The ground-state spin of spins 1/2 on a ring of 15 with second-neighbour bonds

All 15 sites have spin s = 1/2. H = Σ J Sᵢ·Sⱼ over 30 bonds:
J = 4 on 1–2, 1–15, 2–3, 3–4, 4–5, 5–6, 6–7, 7–8, 8–9, 9–10, 10–11, 11–12, 12–13, 13–14, 14–15
J = 1 on 1–3, 1–14, 2–4, 2–15, 3–5, 4–6, 5–7, 6–8, 7–9, 8–10, 9–11, 10–12, 11–13, 12–14, 13–15
Without diagonalizing, which total spin from 1/2 to 15/2 has the least energy E(S)? M is the total Sᶻ.

Bounds are rounded outwards (lower ones down, upper ones up). Differences and the percentage come from the printed bounds.

Lieb–Mattis fails on the loop 1–2–3–1, with its 3 antiferromagnetic bonds. A best collinear state turns 2, 4, 6, 8, 10, 12, 14 down and frustrates 14 bonds, for an energy −18.75 + 2×4.25 = −10.25 and |M| = 1/2.

S(A) sums the spins on the sites A, and a ⊗ b → c gives the sizes of two spins and of their sum. In a coupled state Sᵢ acts as gᵢS(A) (projection theorem), with g = 1 at first. Joining A to B adds the energy K times the product S(A)·S(B), where K = Σ J gᵢgⱼ over the bonds between them:
  Align S(7,9) to 1: g = 1/2, inner bonds 1×0.25 = 0.25.
  S₁₀ with S₁₁, 1/2 ⊗ 1/2 → 0: product (0 − 0.75 − 0.75)/2 = −0.75, K = 4, energy −3.
  S₃ with S₄, 1/2 ⊗ 1/2 → 0: product (0 − 0.75 − 0.75)/2 = −0.75, K = 4, energy −3.
  S₁ with S₂, 1/2 ⊗ 1/2 → 0: product (0 − 0.75 − 0.75)/2 = −0.75, K = 4, energy −3.
  S₅ with S₆, 1/2 ⊗ 1/2 → 0: product (0 − 0.75 − 0.75)/2 = −0.75, K = 4, energy −3.
  S(7,9) with S₈, 1 ⊗ 1/2 → 1/2: product (0.75 − 2 − 0.75)/2 = −1, K = 2×4×(1/2) = 4, energy −4.
  S₁₄ with S₁₅, 1/2 ⊗ 1/2 → 0: product (0 − 0.75 − 0.75)/2 = −0.75, K = 4, energy −3.
  S₁₂ with S₁₃, 1/2 ⊗ 1/2 → 0: product (0 − 0.75 − 0.75)/2 = −0.75, K = 4, energy −3.
So min E ≤ 0.25 − 6×3 − 4 = −21.75, with S = 1/2 carried by S(7,8,9). A matrix-product state certifies E(1/2) ≤ −23.712. Any sector with a lower bound above that is out.

Split H − 8.5M into solvable pieces and their symmetry images, whose minima add up to a lower bound. M′ is a piece's own M:
  2 S₁·S₂ − 2M′ is least at 1/2 ⊗ 1/2 → 0: 2×(−0.75) − 2×0 = −1.5 [15 images]
  0.5 S(1,2,3)² − 1.5M′ is least at spin 1/2: 0.5×0.75 − 1.5×(1/2) = −0.375 [15 images]
Bonds in several pieces get their full J: 2 + 2×1 = 4 on 1–2 (and bonds equivalent by symmetry). The pieces' fields total 2×2 + 3×1.5 = 8.5 on every site. Subtract the squares' s(s+1) terms, 16.875. The sum is −15×1.5 − 15×0.375 − 16.875 = −45, so at M = S, E(S) ≥ −45 + 8.5S. That reaches −23.712 at S ≈ 2.504, and excludes S ≥ 7/2.

A moment bound minimizes ⟨H⟩ requiring only ⟨O†O⟩ ≥ 0 for spin polynomials O of a given degree (at degree 3, scalars and vectors on connected sites), and that S² acts as S(S+1) in the moments used. Optimality adds two facts about a sector's lowest state: ⟨[H, Sᵢ·Sⱼ×Sₖ]⟩ = 0, and ⟨[O, [H, O]]⟩ ≥ 0 for O = Σ c Sᵢ·Sⱼ. Certified bounds on E(S) (costs are for S = 1/2), with a dash where one wasn't run:
S | multiplets | degree 1 (7 moments, <0.1 s) ≥ | degree 2 (175, 0.2 s) ≥ | + optimality (175, 0.3 s) ≥ | + degree 3 (711, 1 s) ≥ | trial ≤
1/2 | 1430 | −33.340 | −23.946 | −23.924 | −23.822 | −23.712
3/2 | 2002 | −31.740 | −22.574 | −22.386 | −22.063 | −21.763
5/2 | 1638 | −29.074 | −19.132 | – | – | –
The spins not listed are already excluded.

Degree 1 removes none; degree 2 removes S = 3/2 and 5/2. E(1/2) is enclosed to 0.11 (0.46% of 23.712). So the ground state has S = 1/2, as the collinear state suggests. The lowest level of another spin lies between −22.063 + 23.712 = 1.649 and −21.763 + 23.822 = 2.059 higher. In H − hM, no higher spin crosses before h = 1.649.

Uncertified, symmetrized ⟨Sᵢ·Sⱼ⟩ at S = 1/2 in the last relaxation (trial state in brackets), for one bond of each symmetry class: −0.44 (−0.43) on 1–2, 0.15 (0.15) on 1–3.